Ising model on the lattice of A15 chains, with J₁, J₂, J₃, J₄ and J₄′

The infinite lattice of A15 chains has sites (0,2,−1), (2,−1,0), (2,1,0), (0,2,1), (−1,0,2), (1,0,2), repeated with periods (4,0,0), (0,4,0) and (0,0,4), with metric R² = x² + y² + z². Each site has a spin σ = ±1, and H = Σ J σᵢσⱼ, counting each pair once, with couplings labelled by symmetry class.

class | R² | example | pairs per site
1 | 4 | (2,−1,0) to (2,1,0) | 1
2 | 6 | (2,1,0) to (0,2,1) | 4
3 | 14 | (−2,1,0) to (1,0,2) | 8
4 | 16 | (−2,1,0) to (2,1,0), no site at its midpoint | 2
4′ | 16 | (2,−3,0) to (2,1,0), a site at its midpoint | 1

Bound the ground-state energy per site, E₀, for (J₁, J₂, J₃, J₄, J₄′) = (−4, −3, 2, 1, 2), (−10, −5, 2, 10, −2), (12, 7, 3, −3, 5) and (−4, 2, 3, 2, 4).

With spatial averages C = ⟨σᵢσⱼ⟩, the energy per site is E = J₁C₁ + 4J₂C₂ + 8J₃C₃ + 2J₄C₄ + J₄′C₄′. An inequality that holds in every state of a small cluster can be averaged over all the cluster's symmetry images. That makes it a linear constraint on these moments in any configuration, periodic or not. Below, a, b, c, … are the values on a cluster's sites, in order, and brackets give the classes of their pairs. Each step adds a constraint that the last optimum violates, and minimizes E again. The steps were picked from a wider search, with the final certificate known.

For (−4, −3, 2, 1, 2), E = −4C₁ − 12C₂ + 16C₃ + 2C₄ + 2C₄′. Term by term, E ≥ −36 at the moments (C₁, C₂, C₃, C₄, C₄′) = (1, 1, −1, −1, −1).
On the triangle a (−2,1,0), b (0,2,1), c (1,0,2) [ab, bc in class 2; ac in 3], ⟨(a−b+c)²⟩ = 3 − 4C₂ + 2C₃ ≥ 1, as the sum is odd, so L₁ = 1 − 2C₂ + C₃ ≥ 0. It was −2 at the last optimum; now linear programming gives E ≥ −24 at (1, 0, −1, −1, −1).
On the equilateral triangle a (0,2,−1), b (−2,−1,0), c (1,0,2) [all pairs in class 3], (a+b+c)² ≥ 1 gives L₂ = 1 + 3C₃ ≥ 0. It was −2; now E ≥ −52/3 at (1, 1/3, −1/3, −1, −1).
On (2,−1,0), (2,1,0), (2,3,0) [ab, bc in 1; ac in 4′], (a−b+c)² ≥ 1 gives L₃ = 1 − 2C₁ + C₄′ ≥ 0. It was −2; now E ≥ −40/3 at (1, 1/3, −1/3, −1, 1).
On (−2,1,0), (2,1,0), (0,2,3) [ac, bc in 3; ab in 4], (a+b+c)² ≥ 1 gives L₄ = 1 + 2C₃ + C₄ ≥ 0. It was −2/3; now E ≥ −12 at (1, 1/3, −1/3, −1/3, 1).
The certificate is E + 12 = 6L₁ + 2L₂ + 2L₃ + 2L₄, in which no term is negative. From above, a search of periodic cells suggests σ = −1 only where y + z ≡ 1, 3, 6 mod 8 (12-site cell). Per cell 4 of 12, 16 of 48, 64 of 96, 16 of 24 and 8 of 12 pairs are antiparallel, and the moments are (1/3, 1/3, −1/3, −1/3, −1/3), so E₀ = −12.
Relative to the ordering energy (a uniformly random configuration’s energy minus this one’s), 12, the gap went 200%, 100%, 44%, 11%, 0, and dropping one constraint reopens it to 67% (L₁), 33% (L₂), 33% (L₃) or 11% (L₄). The simpler choice of σ = +1 only where y ≡ 1 mod 2 (6-site cell) has moments (1, −1/3, −1/3, 1, 1), so the certificate's nonzero terms are L₁ = 4/3 and L₄ = 4/3, and it lies 6·(4/3) + 2·(4/3) = 32/3 above the lower bound.

For (−10, −5, 2, 10, −2), E = −10C₁ − 20C₂ + 16C₃ + 20C₄ − 2C₄′. With L₁ to L₄, E ≥ −42 at (1, 1/2, 0, −1, 1).
On (−2,1,0), (2,1,0), (0,2,1) [ac, bc in 2; ab in 4], (a+b−c)² ≥ 1 gives L₅ = 1 − 2C₂ + C₄ ≥ 0. It was −1; now E ≥ −32 at (1, 0, 0, −1, 1).
The certificate is E + 32 = 8L₄ + 10L₅ + 10(1 − C₁) + 2(1 + C₄) + 2(1 − C₄′). Take σ = −1 only at (0,2,−1), (−2,−1,0), (−2,1,0), (−2,3,0), (0,2,1), (−1,0,2), (1,0,2), (3,0,2), (5,0,2), (0,2,3), (2,1,4), (0,2,5), with periods (4,4,4), (4,−4,4), (−4,4,4) (24-site cell). Per cell 0 of 24, 48 of 96, 96 of 192, 48 of 48 and 0 of 24 pairs are antiparallel, which matches the optimum, so E₀ = −32.
Relative to the ordering energy, 32, the gap went 31%, 0, and dropping one constraint reopens it to 17% (L₄) or 31% (L₅). For general couplings the multipliers are 4J₃ on L₄, −2J₂ on L₅, −J₁ on (1 − C₁), 2J₂ − 4J₃ + 2J₄ on (1 + C₄) and −J₄′ on (1 − C₄′). Varying J₄′ alone, the proof holds for J₄′ ≤ 0.

For (12, 7, 3, −3, 5), E = 12C₁ + 28C₂ + 24C₃ − 6C₄ + 5C₄′. With L₁ to L₅, E ≥ −59 at (−1, −1, −1/3, 1, −1).
On (2,−1,0), (2,1,0), (−1,0,2) [ab in 1; ac, bc in 3], (a+b+c)² ≥ 1 gives L₆ = 1 + C₁ + 2C₃ ≥ 0. It was −2/3; now E ≥ −51 at (−1, −1, 0, 1, −1).
On (2,1,0), (0,2,1), (1,0,2) [all pairs in class 2], (a+b+c)² ≥ 1 gives L₇ = 1 + 3C₂ ≥ 0. It was −2; now E ≥ −97/3 at (−1, −1/3, 0, 1, −1).
On (−2,1,0), (2,1,0), (1,0,2) [bc in 2; ac in 3; ab in 4], (b+c−a)² ≥ 1 gives L₈ = 1 + C₂ − C₃ − C₄ ≥ 0. It was −1/3, but (−1/3, −1/3, −1/3, 1, −1) still reaches −97/3.
On the sites of L₃, (a+b+c)² ≥ 1 gives L₉ = 1 + 2C₁ + C₄′ ≥ 0. It was −2/3; now E ≥ −29 at (−1/3, −1/3, −1/3, 1, −1/3).
On a (2,−1,0), b (2,1,0), c (2,3,0), d (0,2,1), e (1,0,2) [ab, bc in 1; ae, bd, be, cd, de in 2; ad, ce in 3; ac in 4′], ⟨(a+b+c+d+e)²⟩ = 5 + 4C₁ + 10C₂ + 4C₃ + 2C₄′ ≥ 1, so L₁₀ = 2 + 2C₁ + 5C₂ + 2C₃ + C₄′ ≥ 0. It was −4/3; now E ≥ −67/3 at (−1/3, −1/3, −1/3, 1, 1).
On a (2,−1,0), b (2,1,0), c (0,2,1), d (1,0,2), e (3,0,2) [ab, de in 1; ad, ae, bc, bd, be, cd in 2; ac, ce in 3], ⟨(a+b+c+d+e)²⟩ = 5 + 4C₁ + 12C₂ + 4C₃ ≥ 1, so L₁₁ = 1 + C₁ + 3C₂ + C₃ ≥ 0. It was −2/3; now E ≥ −65/3 at (−1/3, −1/9, −1/3, 1, −1/9).
On a (1,0,−2), b (3,0,−2), c (0,2,−1), d (4,2,−1), e (2,−1,0), f (2,1,0), g (2,3,0), k (0,2,1), l (4,2,1), m (−1,0,2), o (1,0,2), p (3,0,2), r (0,2,3), add these lines, whose means follow the arrows:
  2(ck + ef + fg + kr + mo + op) → 12C₁
  2(cf + cg + eo + ep + fk + fo + fp + gk + km + ko + mr + or) → 24C₂
  2(ak + ce + cm + co + ek + em + fm + fr + go + gp + gr + kp + lo + pr) + bc + dp → 30C₃
  −(bp + cd) − 2(ao + kl) → −6C₄
  2(cr + eg + mp) → 6C₄′
  2(er + gm) − 4al → 0, in a further class 6, with R² = 22
Over 2¹³ states the least sum is −14, so L₁₂ = 7 + 6C₁ + 12C₂ + 15C₃ − 3C₄ + 3C₄′ ≥ 0. It was −14/3; now E ≥ −15 at (−7/18, −2/9, 1/18, 13/18, −2/9).
The certificate is E + 15 = (3/2)L₈ + (1/2)L₁₀ + 2L₁₁ + (3/2)L₁₂. Take σ = −1 only at (1,0,−2), (3,0,−2), (1,4,−2), (2,3,0), (2,5,0), (0,−2,1), (0,2,1), (1,0,2), (0,−2,3), (0,2,3), (2,3,4), (2,5,4), with periods (4,0,0), (0,8,0), (0,0,8) (24-site cell). Per cell 12 of 24, 64 of 96, 96 of 192, 8 of 48 and 16 of 24 pairs are antiparallel, and the moments are (0, −1/3, 0, 2/3, −1/3), so E₀ = −15.
Relative to the ordering energy, 15, the gap went 293%, 240%, 116%, 116%, 93%, 49%, 44%, 0, and dropping one constraint reopens it to 4.4% (L₈), 1.5% (L₁₀), 8.9% (L₁₁) or 44% (L₁₂). The simpler choice of σ = −1 only where y ≡ 2, 3 mod 4 (6-site cell) has moments (1/3, −1/3, −1/3, 1, 1), so the certificate's nonzero term is L₁₀ = 4/3, and it lies (1/2)·(4/3) = 2/3 above the lower bound.

For (−4, 2, 3, 2, 4), E = −4C₁ + 8C₂ + 24C₃ + 4C₄ + 4C₄′. With L₁ to L₁₂, E ≥ −44/3 at (1/3, −1/3, −1/3, −1/3, −1/3).
On a (1,0,−2), b (2,−1,0), c (2,3,0), d (0,2,1), e (1,0,2) [ab, be, cd, de in 2; ac, ad, bd, ce in 3; ae in 4; bc in 4′], ⟨(a+b+c+d+e)²⟩ = 5 + 8C₂ + 8C₃ + 2C₄ + 2C₄′ ≥ 1, so L₁₃ = 2 + 4C₂ + 4C₃ + C₄ + C₄′ ≥ 0. It was −4/3; now E ≥ −12 at (1, −1/3, −1/3, −1/3, 1).
On a cluster of 18 sites, optimized weights (not listed), checked on all 2¹⁸ states, give L₁₄ = 19 − 7C₁ + 16C₂ + 42C₃ + 9C₄ + 7C₄′ ≥ 0. It was −10/3; now E ≥ −430/39 at (0, 5/52, −1/3, 2/39, −1).
On (2,−1,0), (2,3,0), (0,2,1) [bc in 2; ac in 3; ab in 4′], (a+b+c)² ≥ 1 gives L₁₅ = 1 + C₂ + C₃ + C₄′ ≥ 0. It was −37/156; now E ≥ −956/87 at (17/87, −5/87, −1/3, 5/29, −53/87).
On a (1,0,−2), b (0,2,−1), c (2,−1,0), d (−2,1,0), e (2,1,0), f (2,3,0), g (0,−2,1), k (0,2,1), l (−1,0,2), m (1,0,2), o (3,0,2), p (0,2,3), add:
  −(bk + ce + ef + kp + lm + mo) → −6C₁
  ac + bd + be + cm + eo + fk + gl + kl + mp → 9C₂
  ad + af + ag + ak + bm + ck + dg + dm + dp + eg + el + ep + fm + go + ko → 15C₃
  am + de + gk → 3C₄
  2(bp + cf + lo) → 6C₄′
Over 2¹² states the least sum is −9, so L₁₆ = 3 − 2C₁ + 3C₂ + 5C₃ + C₄ + 2C₄′ ≥ 0. It was −8/29; now E ≥ −356/33 at (23/33, −1/3, −1/3, 3/11, 13/33).
The certificate is E + 356/33 = (56/33)L₂ + (4/11)L₁₄ + (8/11)L₁₆. Take σ = −1 only at (1,0,−2), (2,1,0), (2,3,0), (−1,0,2), (1,0,2), (3,0,2), with periods (4,4,0), (4,0,4), (0,4,4) (12-site cell). Per cell 2 of 12, 32 of 48, 64 of 96, 8 of 24 and 4 of 12 pairs are antiparallel, and the moments are (2/3, −1/3, −1/3, 1/3, 1/3), so −356/33 ≤ E₀ ≤ −32/3. The gap, (4/11)·(1/3) = 4/33, comes from L₁₄ = 1/3. The search did not close it.
Relative to the ordering energy, 32/3, the gap went 38%, 13%, 3.4%, 3.0%, 1.1%, and dropping one constraint widens it to 14% (L₂), 13% (L₁₄) or 3.0% (L₁₆). The simpler choice of σ = +1 only where y ≡ 1 mod 2 (6-site cell) has moments (1, −1/3, −1/3, 1, 1), so the certificate's nonzero terms are L₁₄ = 26/3 and L₁₆ = 4/3, and it lies (4/11)·(26/3) + (8/11)·(4/3) = 136/33 above the lower bound.

The searches whose results were kept took 2 s.